A ladder of bounds on the lowest ¹A₁, ³A₁ and ³E levels of two electrons on charges 3/2, 1/2, 3/2, 3/2 and 3/2 (trigonal bipyramid, R = 1.5 bohr)

Two electrons move in the continuum around fixed point charges: X(1) and X(2) are the poles of a trigonal bipyramid with every edge R, and X(3), X(4) and X(5) go round its equator, where R = 1.5. In atomic units Ĥ = h₁ + h₂ + 1/r₁₂, with h = −∇²/2 − (3/2)/r_X(1) − (1/2)/r_X(2) − (3/2)/r_X(3) − (3/2)/r_X(4) − (3/2)/r_X(5). Energies omit the Coulomb energy among the centres, 3·(3/4)/1.5 + 6·(9/4)/1.5 + (3/4)/2.449 ≈ 10.806. The point group is C3v, with X(1) at (0, 0, 1.04), X(2) at (0, 0, −1.41) and X(3) at (0.87, 0, −0.19) and the others placed by symmetry. In each of the sectors ¹A₁ (totally symmetric), ³A₁ and ³E (transforming like x), the levels are E₀ ≤ E₁ ≤ …, with each multiplet counted once. Enclose E₀.

Bounds are rounded outwards (lower ones and ρ down, upper ones up). Percentage gaps come from the printed numbers.

The simplest bound unites the centres. With the hydrogen-like g_A = −∇²/2 − 6.5/r_A, h = (3/13)g_X(1) + (1/13)g_X(2) + (3/13)g_X(3) + (3/13)g_X(4) + (3/13)g_X(5), so dropping the repulsion and filling each g's shells gives at least −42.25 for singlets (1s²) and −26.40625 for triplets (1s 2s). The states of h below −1.01 are counted by the eigenvalues above 1 of its Birman–Schwinger kernel. Expanding that in 1425 Sturmians, with a bound on the rest, shows that eigenvalue number 30 is at most 0.951, so there are only 29: 10×a₁ + 9×e + a₂. Gaussian orbitals |i⟩ approximate those, and 2×a₁ + 2×e more allow for correlation. Bounds on their residuals prove h ≥ Σ eᵢ|i⟩⟨i| − 1.01(1 − P), where P projects on all 35. These are the main ones used below, with their radius about the centre of charge, their mean inverse distance from each kind of centre (which shows where they sit) and their e:

orbital | √⟨r²⟩ | ⟨1/r_X(1)⟩ | ⟨1/r_X(2)⟩ | ⟨1/r_X(3)⟩ | e
1a₁ | 0.993 | 0.97 | 0.67 | 1.05 | −5.167
2a₁ | 1.33 | 1.45 | 0.65 | 0.75 | −3.736
1e | 1.28 | 0.67 | 0.62 | 1.04 | −3.731
3a₁ | 1.90 | 0.65 | 0.94 | 0.63 | −2.507
4a₁ | 2.0 | 0.62 | 0.56 | 0.61 | −2.344
2e | 1.9 | 0.60 | 0.46 | 0.64 | −2.209
3e | 2.0 | 0.56 | 0.54 | 0.58 | −2.097
5a₁ | 2.8 | 0.57 | 0.41 | 0.43 | −1.788

¹A₁ has 12·13/2 (a₁⊗a₁) + 11·12/2 (e⊗e) + 1·2/2 (a₂⊗a₂) = 145 configurations. ³A₁ has 12·11/2 (a₁⊗a₁) + 11·10/2 (e⊗e) = 121 configurations. ³E has 12·11 (a₁⊗e) + 11·10/2 (e⊗e) + 11·1 (e⊗a₂) = 198 configurations. Without repulsion a configuration has its bare energy, the sum of its e. A state with an electron outside P is only known to lie above −5.167 − 1.01 = −6.177, a ceiling on every bound from these orbitals. Bazley's projection restores part of the repulsion: by Cauchy–Schwarz, 1/r₁₂ is at least the operator that is (Q r₁₂ Q)⁻¹ on a set Q of configurations and 0 elsewhere, so that replacement lowers every level.

Alone in Q, a configuration is lifted by 1/⟨r₁₂⟩, which is less than its true ⟨1/r₁₂⟩, while the others stay at their bare energies. The lowest few are:

sector | configuration | bare | ⟨r₁₂⟩ | bare + 1/⟨r₁₂⟩ | ⟨1/r₁₂⟩
¹A₁ | (1a₁)² | −5.167 − 5.167 = −10.334 | 1.292 | −9.56 | 0.988
¹A₁ | 1a₁ 2a₁ | −5.167 − 3.736 = −8.903 | 1.324 | −8.15 | 0.983
¹A₁ | 1a₁ 3a₁ | −5.167 − 2.507 = −7.674 | 1.974 | −7.17 | 0.681
¹A₁ | 1a₁ 4a₁ | −5.167 − 2.344 = −7.511 | 2.047 | −7.02 | 0.657
³A₁ | 1a₁ 2a₁ | −5.167 − 3.736 = −8.903 | 1.742 | −8.33 | 0.651
³A₁ | 1a₁ 3a₁ | −5.167 − 2.507 = −7.674 | 2.032 | −7.18 | 0.569
³A₁ | 1a₁ 4a₁ | −5.167 − 2.344 = −7.511 | 2.100 | −7.03 | 0.554
³A₁ | 1a₁ 5a₁ | −5.167 − 1.788 = −6.955 | 2.753 | −6.59 | 0.431
³E | 1a₁ 1e | −5.167 − 3.731 = −8.898 | 1.714 | −8.31 | 0.661
³E | 2a₁ 1e | −3.736 − 3.731 = −7.467 | 1.784 | −6.91 | 0.637
³E | 1a₁ 2e | −5.167 − 2.209 = −7.376 | 2.022 | −6.88 | 0.576
³E | 1a₁ 3e | −5.167 − 2.097 = −7.264 | 2.117 | −6.79 | 0.549

With Q made of all configurations of the lowest orbitals (30 s in all), each sector's first two levels are bounded as follows:

orbitals | size of Q in ¹A₁ | E₀ ≥ | E₁ ≥ | size of Q in ³A₁ | E₀ ≥ | E₁ ≥ | size of Q in ³E | E₀ ≥ | E₁ ≥
1 | 1 | −9.560 | −8.903 | 0 | −8.903 | −7.674 | 0 | −8.898 | −7.467
2 | 3 | −9.548 | −8.142 | 1 | −8.329 | −7.674 | 0 | −8.898 | −7.467
4 | 4 | −9.518 | −8.139 | 1 | −8.329 | −7.674 | 2 | −8.315 | −7.376
5 | 7 | −9.505 | −8.136 | 3 | −8.314 | −7.511 | 3 | −8.312 | −7.376
8 | 13 | −9.494 | −8.122 | 7 | −8.312 | −7.184 | 9 | −8.298 | −7.264
13 | 25 | −9.486 | −8.096 | 16 | −8.301 | −7.176 | 26 | −8.288 | −6.884
18 | 51 | −9.481 | −8.093 | 38 | −8.297 | −7.164 | 50 | −8.284 | −6.883
29 | 101 | −9.477 | −8.085 | 81 | −8.294 | −7.161 | 135 | −8.281 | −6.877
31 | 124 | −9.463 | −8.081 | 102 | −8.289 | −7.151 | 153 | −8.275 | −6.876
35 | 145 | −9.459 | −8.072 | 121 | −8.286 | −7.151 | 198 | −8.271 | −6.869

For a normalized ψ of K symmetrized correlated Gaussians, λ = ⟨Ĥ⟩ is an upper bound and r = (Ĥ − λ)ψ is the residual. If λ < ρ ≤ E₁, then (Ĥ − E₀)(Ĥ − ρ) ≥ 0, which gives Temple's E₀ ≥ λ − ‖r‖²/(ρ − λ). Even with half its kinetic energy, h is certified to stay above −6.3. So with T the electrons' kinetic energy and any s > 0, Ĥ + c ≥ (T + s)/2 for c = 12.6 + s/2. Dividing the product by Ĥ + c discounts the residual's short wavelengths, and gives the weighted bound E₀ ≥ λ − μ(ρ + c)/(ρ − λ) for a certified μ ≥ 2⟨r|(T + s)⁻¹|r⟩. Both norms are rounded up far enough to cover the rounding of λ.

¹A₁ has ρ = −8.072, s = 2 and c = 13.6:

K | λ | ‖r‖² | μ | Temple's bound | weighted bound | seconds
2 | −9.309 | 3.57 | 0.196 | −12.20 | −10.185 | 0.1
4 | −9.379 | 2.74 | 0.0828 | −11.48 | −9.730 | 0.2
8 | −9.405 | 1.74 | 0.0253 | −10.72 | −9.510 | 0.6
16 | −9.4145 | 0.962 | 0.00548 | −10.132 | −9.4371 | 1.8
32 | −9.41636 | 0.507 | 0.00102 | −9.794 | −9.42056 | 5.5
64 | −9.416701 | 0.218 | 0.000148 | −9.579 | −9.417310 | 19
128 | −9.4167455 | 0.0867 | 1.77×10⁻⁵ | −9.4813 | −9.4168183 | 69

In the last row ρ − λ = 1.3447455, so the weighted bound subtracts 1.77×10⁻⁵·5.528/1.3447455 ≤ 0.0000728.

³A₁ has ρ = −7.151, s = 2 and c = 13.6:

K | λ | ‖r‖² | μ | Temple's bound | weighted bound | seconds
2 | −8.103 | 4.17 | 0.294 | −12.49 | −10.095 | 0.2
4 | −8.200 | 2.87 | 0.116 | −10.94 | −8.914 | 0.4
8 | −8.249 | 2.15 | 0.0392 | −10.21 | −8.480 | 1.2
16 | −8.2637 | 1.31 | 0.00917 | −9.45 | −8.3169 | 2.9
32 | −8.26695 | 0.561 | 0.00168 | −8.770 | −8.27666 | 7.4
64 | −8.26754 | 0.265 | 0.000273 | −8.505 | −8.26912 | 17
128 | −8.267632 | 0.126 | 4.28×10⁻⁵ | −8.381 | −8.267880 | 71

In the last row ρ − λ = 1.116632, so the weighted bound subtracts 4.28×10⁻⁵·6.449/1.116632 ≤ 0.000248.

³E has ρ = −6.869, s = 2 and c = 13.6:

K | λ | ‖r‖² | μ | Temple's bound | weighted bound | seconds
2 | −8.153 | 3.67 | 0.158 | −11.02 | −8.982 | 0.2
4 | −8.212 | 2.63 | 0.0732 | −10.18 | −8.579 | 0.4
8 | −8.233 | 1.83 | 0.0367 | −9.58 | −8.415 | 0.8
16 | −8.2483 | 1.13 | 0.00746 | −9.068 | −8.2848 | 2.4
32 | −8.25084 | 0.462 | 0.00161 | −8.586 | −8.25869 | 5.5
64 | −8.25136 | 0.273 | 0.000280 | −8.449 | −8.25273 | 20
128 | −8.251451 | 0.107 | 4.55×10⁻⁵ | −8.3289 | −8.251673 | 78

In the last row ρ − λ = 1.382451, so the weighted bound subtracts 4.55×10⁻⁵·6.731/1.382451 ≤ 0.000222.

Here are the lower bounds together. In brackets is each one's gap to the best upper bound, relative to the ionization energy (the ion's ground energy, from a separate trial function, less this level's upper bound: −5.166 + 9.416 = 4.250 for ¹A₁, −5.166 + 8.267 = 3.101 for ³A₁, −5.166 + 8.251 = 3.085 for ³E).

method | ¹A₁ | ³A₁ | ³E
united centres | −42.25 (773%) | −26.407 (585%) | −26.407 (589%)
bare | −10.334 (22%) | −8.903 (20%) | −8.898 (21%)
Bazley, one configuration | −9.560 (3.4%) | −8.329 (2.0%) | −8.315 (2.1%)
Bazley, 35 orbitals | −9.459 (0.99%) | −8.286 (0.59%) | −8.271 (0.63%)
Temple | −9.4813 (1.5%) | −8.381 (3.7%) | −8.3289 (2.5%)
weighted | −9.4168183 (0.0017%) | −8.267880 (0.0080%) | −8.251673 (0.0072%)
E₀ ∈ | [−9.4168183, −9.4167455] | [−8.267880, −8.267632] | [−8.251673, −8.251451]

³A₁ − ¹A₁ is in [1.1488655, 1.1491863], and the first row whose bound on ³A₁ proves that order is "bare". ³E − ¹A₁ is in [1.1650725, 1.1653673], and the first row whose bound on ³E proves that order is "bare". Adding at least 10.806 for the centres puts ¹A₁ above 1.389, at least 3.639 above separated centres with one 1s electron on a charge 3/2 and one 1s electron on another charge 3/2 (−9/8 − 9/8 = −2.25). Adding at least 10.806 for the centres puts ³A₁ above 2.538, at least 4.788 above separated centres with one 1s electron on a charge 3/2 and one 1s electron on another charge 3/2. The lowest triplet is ³A₁, as the same methods give ³E ≥ −8.251673 and ³A₂ ≥ −6.862. The last trial functions have these means, which are not bounds (Σ runs over the electrons, and equivalent centres are averaged):

state | kinetic energy | r₁₂ | 1/r₁₂ | Σ1/r_X(1) | Σ1/r_X(2) | Σ1/r_X(3)
¹A₁ | 2.513 | 1.45 | 0.850 | 1.920 | 1.334 | 2.052
³A₁ | 3.259 | 1.83 | 0.615 | 2.369 | 1.334 | 1.760
³E | 3.391 | 1.80 | 0.625 | 1.614 | 1.272 | 2.047